Lower bounds from spin-reflection positivity for an open chain of 7 sites in the Hubbard model

The seven sites have one orbital each, and the six bonds are 1–2–…–7. The Hamiltonian is H = −t Σ hᵢⱼ + U Σ nᵢ↑nᵢ↓, where hᵢⱼ = Σσ (c†ᵢσ cⱼσ + h.c.) hops along a bond. Here t = 1 and U = 8, so energies are in units of t.

E(M) is the lowest energy of this finite lattice model with seven electrons and Sᶻ = M, that is, with total spin at least M. We certify these energies and the spin gap.

Bounds are rounded outwards (lower ones down, upper ones up), unless marked ≈. Differences and percentages come from the printed numbers, and errors marked < are rounded up.

Sites 1, 3, 5 and 7 form one sublattice, against three in the other, and we start from half the difference, M = 1/2. Exchange particles and holes for the down spins, with a sign on one sublattice. A state becomes a 35×35 matrix W, indexed by the occupations a of four up electrons and b of four down holes. H acts as L(W) = TW + WT + D∘W, where T is the spinless hopping, ∘ multiplies entries, and D(a, b) = 32 − 8a·b. The cross term is minus a Gram matrix.

Replacing a Hermitian W by |W| can't raise that term and changes no other, so some lowest state has W₀ ⪰ 0 (Lieb). If W ≻ 0 and L(W) ⪰ eW, then E(1/2) tr(W₀W) = tr(W₀L(W)) ≥ e tr(W₀W). This matrix form of Barta's bound needs only 35×35 factorizations for 1,225 amplitudes. The one-electron levels are ±1.848, ±1.414, ±0.765 and 0. W = 1 has L(W) = 2T, so the lowest four give e ≈ 2×(−4.027) = −8.054. The best determinant found gives −1.48035 and a converged Lanczos vector −2.04815. Errors below are measured from the latter, as shares of the correlation energy between the two, 0.56780.

The matrix exp(−βT) is a projected spin-density-wave state, and multiplying its entries by exp(−gD), a Gutzwiller factor, keeps it positive. With tr W² = 1 and δ = 10⁻⁷ added to the diagonal, the largest e and the Rayleigh quotient bracket E(1/2) (a dash is below −100):

β | g = 0 | g = 0.05 | g = 0.1 | g = 0.2 | g = 0.3
0.1 | [−5.3, −1.08] | [−6.1, −0.7] | [−6.7, −0.5] | [−7.5, −0.2] | [−7.8, −0.1]
0.2 | [−3.1, −1.60] | [−4.5, −1.33] | [−5.5, −1.0] | [−6.8, −0.5] | [−7.5, −0.2]
0.3 | [−7.0, −1.62] | [−3.1, −1.63] | [−4.4, −1.34] | [−6.3, −0.7] | [−7.2, −0.3]
0.5 | [−27, −0.7] | [−6.9, −1.67] | [−2.79, −1.73] | [−5.3, −1.09] | [−6.7, −0.5]
1 | [–, 2.3] | [−23, −0.4] | [−6.5, −1.66] | [−3.9, −1.62] | [−5.8, −0.9]
2 | [–, 4.7] | [−38, 1.3] | [−14, −0.8] | [−5.9, −1.76] | [−5.6, −1.11]

The best lower bound here, at β = 0.5 and g = 0.1, errs by 131%, and the best upper bound, at β = 2 and g = 0.2, by 51%. Lanczos vectors grown from W = 1 needn't be positive, so δ is tuned for their lower bounds.

steps | least eigenvalue of W | δ | E(1/2) ≥ | error | E(1/2) ≤ | error
4 | 0.05 | 0.1 | −3.22 | 206% | −1.734 | 55%
8 | −0.03 | 0.1 | −3.22 | 206% | −1.998 | 8.8%
12 | 9×10⁻⁴ | 0.03 | −3.10 | 185% | −2.037 | 2.0%
16 | −5×10⁻⁴ | 0.003 | −2.65 | 106% | −2.04716 | 0.17%
24 | 0.001 | 3×10⁻⁴ | −2.084 | 6.3% | −2.04814 | 0.0018%
32 | 0.001 | 10⁻⁴ | −2.071 | 4.0% | −2.04815 | <0.002%

After 79 Lanczos steps, W's eigenvalues begin 0.651, 0.338, 0.328, 0.247 and 0.247. With δ = 10⁻⁷ it proves −2.04817 ≤ E(1/2) ≤ −2.04815, in 0.04 s. Other sectors go the same way.

M | size of W | free electrons | E(M) ≥ | E(M) ≤ | E(M) − E(M − 1)
1/2 | 35 | −8.054 | −2.0482 | −2.0481 | –
3/2 | 21 | −6.524 | −1.6315 | −1.6314 | [0.4166, 0.4168]
5/2 | 7 | −3.696 | −0.8985 | −0.8984 | [0.7329, 0.7331]
7/2 | 1 | 0.000 | 0.0000 | 0.0000 | [0.8984, 0.8985]

So the ground state is a doublet, and the lowest state of higher spin is 0.4166 to 0.4168 above it, against 1.530 for free electrons.